Whole electrons as constraints: As₂⁻ as its bond stretches, (7e, 6o)

The bond length is set to r = 2.18, 4.4, 5.5 and 7 Å. At each point H is the Coulomb Hamiltonian of 7 electrons in the 6 active orbitals of a ²B₂g CASSCF/def2-SVP solution, with 30 inner orbitals (8 ag, 1 b₁g, 3 b₂g, 3 b₃g, 1 au, 8 b₁u, 3 b₂u, 3 b₃u) kept full. This finite model is defined by its integrals in double precision, and its lower bounds say nothing about the continuum.

The active orbitals are rotated to diagonalize their Löwdin population on one side of the bond, A (As1), assigned to A if that exceeds ½, and made natural within each side. At 7 Å, A has orbitals 1, 2 and 3 of these (D2h labels; each is a mixture of the two symmetries shown):
1 (b₂g/b₃u): As1 4pπ
2 (ag/b₁u): As1 4pσ
3 (b₃g/b₂u): As1 4pπ
4 (b₂g/b₃u): As2 4pπ
5 (ag/b₁u): As2 4pσ
6 (b₃g/b₂u): As2 4pπ

E(r) is H's lowest doublet eigenvalue, in millihartree (mEh) from −4467.907 hartree, and the stretching energy is E(7 Å) − E(2.18 Å). Do the density-matrix lower bounds share out fractions of an electron, and what does it buy to forbid that?

Energy bounds are rounded outwards (lower ones down, upper ones up). The gaps and percentages that follow come from the printed numbers.

⟨H⟩ is linear in the one- and two-electron density matrices (the moments), so its minimum under conditions that every state obeys is a lower bound, here certified in interval arithmetic. The minimizing moments are called the optimum. With annihilators a, occupations n = a†a and their total N, ⟨B†B⟩ ≥ 0 for any linear combination B of monomials aa (D), a†a† (Q) or a†a (G). For aaa (T1) or a†aa (T2), the three-electron terms cancel in ⟨B†B + BB†⟩ ≥ 0. With S_z = S = 1/2, the sum rules are ⟨X(N↑ − 4)⟩ = ⟨X(N↓ − 3)⟩ = ⟨XS₊⟩ = 0 for X = 1 or a†a.

A count K, meaning a sum of occupations with integer coefficients, has integer eigenvalues, so ⟨(K − j)(K − j − 1)⟩ ≥ 0 for every whole j. This cut is linear in the moments. It says that if ⟨K⟩ has the fractional part f, then K's variance is at least f(1 − f), where G only asks for 0.

Full CI gives a numerically exact trial state Ψ, and a stretching energy of 127.104 mEh. Each lower bound below is followed by its gap to the trial energy, as a share of that. N_A counts the active electrons on A, and is listed by its mean and variance (rounded and uncertified). A ! marks a variance that no state could have.
r | E ≤ | N_A in Ψ | E ≥ by DQG | its N_A | E ≥ by DQG+T1+T2 | its N_A
2.18 Å | −0.447 | 3.500, 0.624 | −3.84 (2.7%) | 3.500, 0.583 | −0.740 (0.23%) | 3.500, 0.618
4.4 Å | 119.59 | 3.500, 0.255 | 75.2 (35%) | 3.500, 0.018 ! | 76.5 (34%) | 3.500, 0.015 !
5.5 Å | 125.805 | 3.500, 0.250 | 72.8 (42%) | 3.500, 0.001 ! | 73.1 (41%) | 3.500, 0.001 !
7 Å | 126.657 | 3.500, 0.250 | 68.5 (46%) | 3.500, 0.000 ! | 68.7 (46%) | 3.500, 0.000 !
So at 7 Å, DQG and DQG+T1+T2 share the charge between the sides as no state or mixture of states could.

At 7 Å, Ψ has the leading weights |211111⟩ 0.500, |111211⟩ 0.500 (digits are occupations), and the mean occupations 1.50, 1.00, 1.00, 1.50, 1.00, 1.00. The DQG optimum has 1.38, 1.06, 1.06, 1.38, 1.06, 1.06. Another doublet lies within 1 mEh of Ψ, so a difference in occupations need not be an error. A search over coefficients 0 and ±1 now adds, at first one at a time, cuts that are violated by over 0.001 (n with no arrow counts both spins). Each line describes the optimum under the cuts above it, only the first few are shown, and a sum marked ≈ was taken before rounding. From DQG, each line's cut is the best of up to six tried, except an opening one for N_A.

From DQG, where E ≥ 68.5:
K = N_A = n₁ + n₂ + n₃ has the mean 1.379 + 1.060 + 1.060 ≈ 3.500 and, from its terms' variances and covariances, the variance 0.235 + 0.057 + 0.057 + 2(−0.116 − 0.116 + 0.057) ≈ 0.000, below 0.500×0.500 = 0.250 (in Ψ, 3.500 and 0.250). Imposing ⟨(K − 3)(K − 4)⟩ ≥ 0 gives E ≥ 126.645, with 99.98% of the gap closed.
K = n₂ + n₃ + n₅ − n₁ − n₄ has the mean 0.0016 and the variance 0.0003, below 0.0016×0.9984 = 0.0016 (in Ψ, 0.0000 and 0.0000). Imposing ⟨K(K − 1)⟩ ≥ 0 gains next to nothing.

From DQG+T1+T2, where E ≥ 68.7:
K = N_A = n₁ + n₂ + n₃ has the mean 3.500 and the variance 0.000, below 0.500×0.500 = 0.250 (in Ψ, 3.500 and 0.250). Imposing ⟨(K − 3)(K − 4)⟩ ≥ 0 gives E ≥ 126.654, with 99.99% of the gap closed.

At 4.4 Å, the orbitals are 1 [As1 4pπ, b₂g/b₃u], 2 [As1 4pσ, ag/b₁u], 3 [As1 4pπ, b₃g/b₂u], 4 [As2 4pπ, b₂g/b₃u], 5 [As2 4pσ, ag/b₁u] and 6 [As2 4pπ, b₃g/b₂u], with the first 3 on A. Ψ has the leading weights |211111⟩ 0.460, |111211⟩ 0.460, |121201⟩ 0.036, |201121⟩ 0.036, and the mean occupations 1.50, 1.00, 1.00, 1.50, 1.00, 1.00. The DQG optimum has 1.29, 1.06, 1.15, 1.29, 1.06, 1.15. Another doublet lies within 1 mEh of Ψ, so a difference in occupations need not be an error.

From DQG, where E ≥ 75.2:
K = N_A = n₁ + n₂ + n₃ has the mean 1.291 + 1.058 + 1.151 ≈ 3.500 and, from its terms' variances and covariances, the variance 0.209 + 0.075 + 0.131 + 2(−0.065 − 0.140 + 0.007) ≈ 0.018, below 0.500×0.500 = 0.250 (in Ψ, 3.500 and 0.255). Imposing ⟨(K − 3)(K − 4)⟩ ≥ 0 gives E ≥ 113.13, with 85% of the gap closed.
K = n₁ + n₃ has the mean 2.434 and the variance 0.141, below 0.434×0.566 = 0.246 (in Ψ, 2.497 and 0.254). Imposing ⟨(K − 2)(K − 3)⟩ ≥ 0 gives E ≥ 113.40, with 86% of the gap closed so far.
K = n₄ + n₆ has the mean 2.456 and the variance 0.154, below 0.456×0.544 = 0.248 (in Ψ, 2.497 and 0.254). Imposing ⟨(K − 2)(K − 3)⟩ ≥ 0 gives E ≥ 113.58, with 86% of the gap closed so far.

From DQG+T1+T2, where E ≥ 76.5:
K = N_A = n₁ + n₂ + n₃ has the mean 3.500 and the variance 0.015, below 0.500×0.500 = 0.250 (in Ψ, 3.500 and 0.255). Imposing ⟨(K − 3)(K − 4)⟩ ≥ 0 gives E ≥ 115.30, with 90% of the gap closed.
K = n₁ + n₃ has the mean 2.475 and the variance 0.178, below 0.475×0.525 = 0.249 (in Ψ, 2.497 and 0.254). Imposing ⟨(K − 2)(K − 3)⟩ ≥ 0 gives E ≥ 115.51, with 91% of the gap closed so far.

The lower bounds after up to 35 such cuts each (at most 12 a round), with the share of each gap that the cut for N_A alone closes, and that all of them close (– if the search found none violated by over 0.001 at the start, or there was no gap):
r | DQG and cuts | N_A alone | all cuts | DQG+T1+T2 and cuts | N_A alone | all cuts
2.18 Å | −3.80 (2.6%) | – | 1.2% | −0.740 (0.23%) | – | –
4.4 Å | 113.71 (4.6%) | 85% (E ≥ 113.13) | 87% | 115.67 (3.1%) | 90% (E ≥ 115.30) | 91%
5.5 Å | 125.255 (0.43%) | 99% (E ≥ 125.121) | 99% | 125.516 (0.23%) | 99.4% (E ≥ 125.502) | 99.5%
7 Å | 126.645 (0.0094%) | 99.98% (E ≥ 126.645) | 99.98% | 126.654 (0.0024%) | 99.99% (E ≥ 126.654) | 99.99%

At 7 Å, DQG with cuts (2.6 s, the whole search included) is tighter than DQG+T1+T2 without (1.6 s). In this orbital space the stretching energy is at least 68.5 − (−0.447) = 68.947 mEh by DQG, and at least 126.654 − (−0.447) = 127.101 by DQG+T1+T2 and cuts.